Delsarte–Yudin bounds for 36 particles on the sphere S² with the Riesz repulsion 1/r²

N = 36 classical particles lie on the unit sphere in ℝ³, and r is the chord between two. The energy E sums 1/r² over all 630 pairs, and E₀ is its minimum.

Bounds are rounded outwards (lower ones down, upper ones up) after allowing for numerical error, which can move even a round value. Gaps come from the printed bounds, and shares of the gap are rounded so that they add up.

With t = x·y = 1 − r²/2, a pair has f(t) = 1/(2 − 2t). The zonal polynomials of S² are P₁ = t, P₂ = (3t² − 1)/2, P₃ = (5t³ − 3t)/2, P₄ = (35t⁴ − 30t² + 3)/8, P₅ = (63t⁵ − 70t³ + 15t)/8, P₆ = (231t⁶ − 315t⁴ + 105t² − 5)/16, P₇ = (429t⁷ − 693t⁵ + 315t³ − 35t)/16, … By the addition theorem, each structure factor S_k = 1 + (1/18) Σ_pairs P_k(t) is a sum of squares. For h = Σ c_k P_k,
E = 648 c₀ − 18 h(1) + Σ_pairs (f − h) + 18 Σ_(k≥1) c_k S_k,
so E₀ ≥ 648 c₀ − 18 h(1) if h ≤ f and c₁, c₂, … ≥ 0.

Where should h touch f? The uniform moments are ⟨t^j⟩ = 0, 1/3, 0, 1/5, 0, 1/7, 0, 1/9, 0, … If S₁ to S_m vanished, a particle's 35 partners would have Σ t^j = 36⟨t^j⟩ − 1 = −1, 11, −1, 31/5, −1, 29/7, −1, 3, −1, … up to j = m. Rule m, the Gauss or Radau quadrature for these sums, puts w partners at each root t of a polynomial. As f's derivatives are nonnegative, its Hermite interpolant there is an h ≤ f. Each has c_k ≥ 0, and proves E₀ ≥ 18 Σ w f. The last column is the rule's own 1 + Σ w P_(m+1)(t), which no real configuration can make negative. All entries are calculated from the unrounded t and w.
m | polynomial | t (w) | f(t) | lower bound | S_(m+1)
1 | 35t + 1 | −1/35 (35) | 0.4861 | 306 | −16
2 | (t + 1)(17t − 5) | −1 (8.73), 5/17 (26.27) | 0.2500, 0.7083 | 374 | −18
3 | 16t² + t − 5 | −0.591 (17.42), 0.529 (17.58) | 0.3142, 1.061 | 434.2 | −12
4 | (t + 1)(25t² − 8t − 5) | −1 (3.86), −0.315 (17.81), 0.635 (13.33) | 0.2500, 0.3802, 1.370 | 467.9 | −12
5 | 45t³ + 5t² − 25t − 1 | −0.784 (9.59), −0.040 (15.39), 0.712 (10.01) | 0.2803, 0.4809, 1.739 | 494.9 | −8.8
6 | (t + 1)(35t³ − 10t² − 15t + 2) | −1 (2.14), −0.595 (11.29), 0.127 (13.4), 0.754 (8.17) | 0.2500, 0.3134, 0.5730, 2.030 | 509.9 | −8.4
7 | 175t⁴ + 35t³ − 135t² − 15t + 12 | −0.870 (5.89), −0.379 (11.07), 0.266 (11.24), 0.783 (6.8) | 0.2674, 0.3626, 0.6811, 2.300 | 519.99 | −5.8
8 | (t + 1)(42t⁴ − 7t³ − 28t² + 3t + 2) | −1 (1.32), −0.743 (7.38), −0.232 (10.43), 0.346 (9.78), 0.797 (6.09) | 0.2500, 0.2868, 0.4057, 0.7643, 2.460 | 524.39 | −4.1
9 | 231t⁵ + 105t⁴ − 210t³ − 70t² + 35t + 5 | −0.920 (3.63), −0.604 (7.5), −0.124 (9.38), 0.391 (8.74), 0.803 (5.75) | 0.2604, 0.3117, 0.4448, 0.8209, 2.537 | 526.04 | 0
The rule for m = 10 is the same. Rule 9 has S₁₁ = 9.9, S₁₂ = 1.6, S₁₃ = −3.5, S₁₄ = 0.98, S₁₅ = −0.32.

For an explicit h of degree 6, round the nodes to −1, −0.6, −0.6, 0.15, 0.15, 0.75, 0.75 (doubled where h is tangent). Calculated unrounded and shown to 4 decimals, f's divided differences are
order 0: 0.25, 0.3125, 0.3125, 0.5882, 0.5882, 2, 2
order 1: 0.1563, 0.1953, 0.3676, 0.692, 2.3529, 8
order 2: 0.0977, 0.2298, 0.4325, 2.7682, 9.4118
order 3: 0.1149, 0.2703, 1.7301, 11.0727
order 4: 0.1352, 1.0813, 6.9204
order 5: 0.5407, 4.3253
order 6: 2.1626
h = 0.25 + 0.1563(t + 1) + 0.0977(t + 1)(t + 0.6) + 0.1149(t + 1)(t + 0.6)² + 0.1352(t + 1)(t + 0.6)²(t − 0.15) + 0.5407(t + 1)(t + 0.6)²(t − 0.15)² + 2.1626(t + 1)(t + 0.6)²(t − 0.15)²(t − 0.75)
= 0.4901 + 0.6051t + 0.4223t² − 0.7321t³ + 0.0757t⁴ + 3.0277t⁵ + 2.1626t⁶
= 0.955 + 1.4635 P₁ + 1.3546 P₂ + 1.0528 P₃ + 0.6914 P₄ + 0.3845 P₅ + 0.1498 P₆.
Here f − h = (t + 1)(t + 0.6)²(t − 0.15)²(t − 0.75)² f⁽⁷⁾(ξ)/5040 ≥ 0, h(1) = 6.05 and E₀ ≥ 509.

Rule 9 violates S₁₃ ≥ 0. Linear programs go further, with h ≤ f proved in interval arithmetic.
degree | k > 9 held at S_k ≈ 0 | nearest shells t (w) with w ≥ 0.01, uncertified | lower bound | next S_k ≤ −0.002 (k ≤ 28) | seconds
13 | 13 | −0.069 (7.62), 0.401 (8.41), 0.804 (5.7) | 526.23 | S₁₄ = −2.0 | 0.07
14 | 13, 14 | −0.011 (5.13), 0.404 (8.24), 0.804 (5.69) | 526.26 | S₁₅ = −3.2 | 0.08
15 | 13, 14, 15 | 0.19 (3.14), 0.428 (6.94), 0.805 (5.62) | 526.46 | S₁₆ = −1.2 | 0.09
16 | 13, 14, 15, 16 | 0.241 (3.49), 0.437 (6.23), 0.805 (5.61) | 526.47 | S₁₇ = −2.0 | 0.09
28 | 13, 14, 15, 16, 17, 26 | 0.324 (5.31), 0.475 (3.81), 0.806 (5.56) | 526.57 | – | 0.1

The best of 1000 numerical descents has, numerically, the point group C2, 18 kinds of site and the Delaunay coordinations 5 (×12), 6 (×24), with t from −0.994 to 0.837. Its verified energy gives 526.57 ≤ E₀ ≤ 527.92. Relative to the upper bound, the gap is 42% at degree 1, 29% at 2, 18% at 3, 11% at 4, 6.3% at 5, 3.4% at 6, 1.5% at 7, 0.67% at 8, 0.36% at 9, 0.32% at 13, 0.31% at 14, 0.28% at 15, 0.27% at 16 and 0.26% at 28.

Of the remaining gap of 1.35, Σ (f − h) supplies 53.8% (all shares are uncertified, and from unrounded values). Here the trial's pairs are assigned to the relaxed optimum's nearest shell in t, for the first 7 of 9:
r | partners, relaxed | partners, trial | share of gap
0.623 | 5.56 | 5.67 | 39.1%
1.025 | 3.81 | 3.67 | 3.0%
1.163 | 5.31 | 5.33 | 0.3%
1.414 | 0.44 | 1.67 | 0.1%
1.464 | 5.01 | 3.33 | under 0.1%
1.582 | 4.39 | 4.78 | 0.3%
1.782 | 5.09 | 4.89 | 1.0%
The S_k supply 46.2%, with 15.3% from those that the next table leaves out. Forbidding P_k at degree 28 adds the last column to the relative gap. A 0 means zero within the solvers' tolerance.
k | c_k | relaxed S_k | trial S_k | share of gap | loss
1 | 1.72 | 0 | 1.7×10⁻⁸ | under 0.1% | 64%
2 | 1.73 | 0 | 0.00032 | 0.7% | 38%
6 | 0.501 | 0 | 0.0084 | 5.7% | 4.8%
7 | 0.281 | 0 | 0.013 | 4.9% | 2.6%
8 | 0.123 | 0 | 0.045 | 7.4% | 1.1%
9 | 0.0428 | 0 | 0.071 | 4.1% | 0.30%
10 | 0 | 1.5 | 2.5 | 0% | 0
11 | 0 | 7.1 | 5.2 | 0% | 0
12 | 0 | 0.88 | 0.84 | 0% | 0
13 | 0.0129 | 0 | 0.47 | 8.1% | 0.052%

No slack term can exceed the gap, so a ground state has every r ≥ 0.38 (by interval bounds on the last f − h; the trial's least is 0.572) and S₁ ≤ 1.35/(18c₁) ≤ 0.044, or |Σx| ≤ 1.3.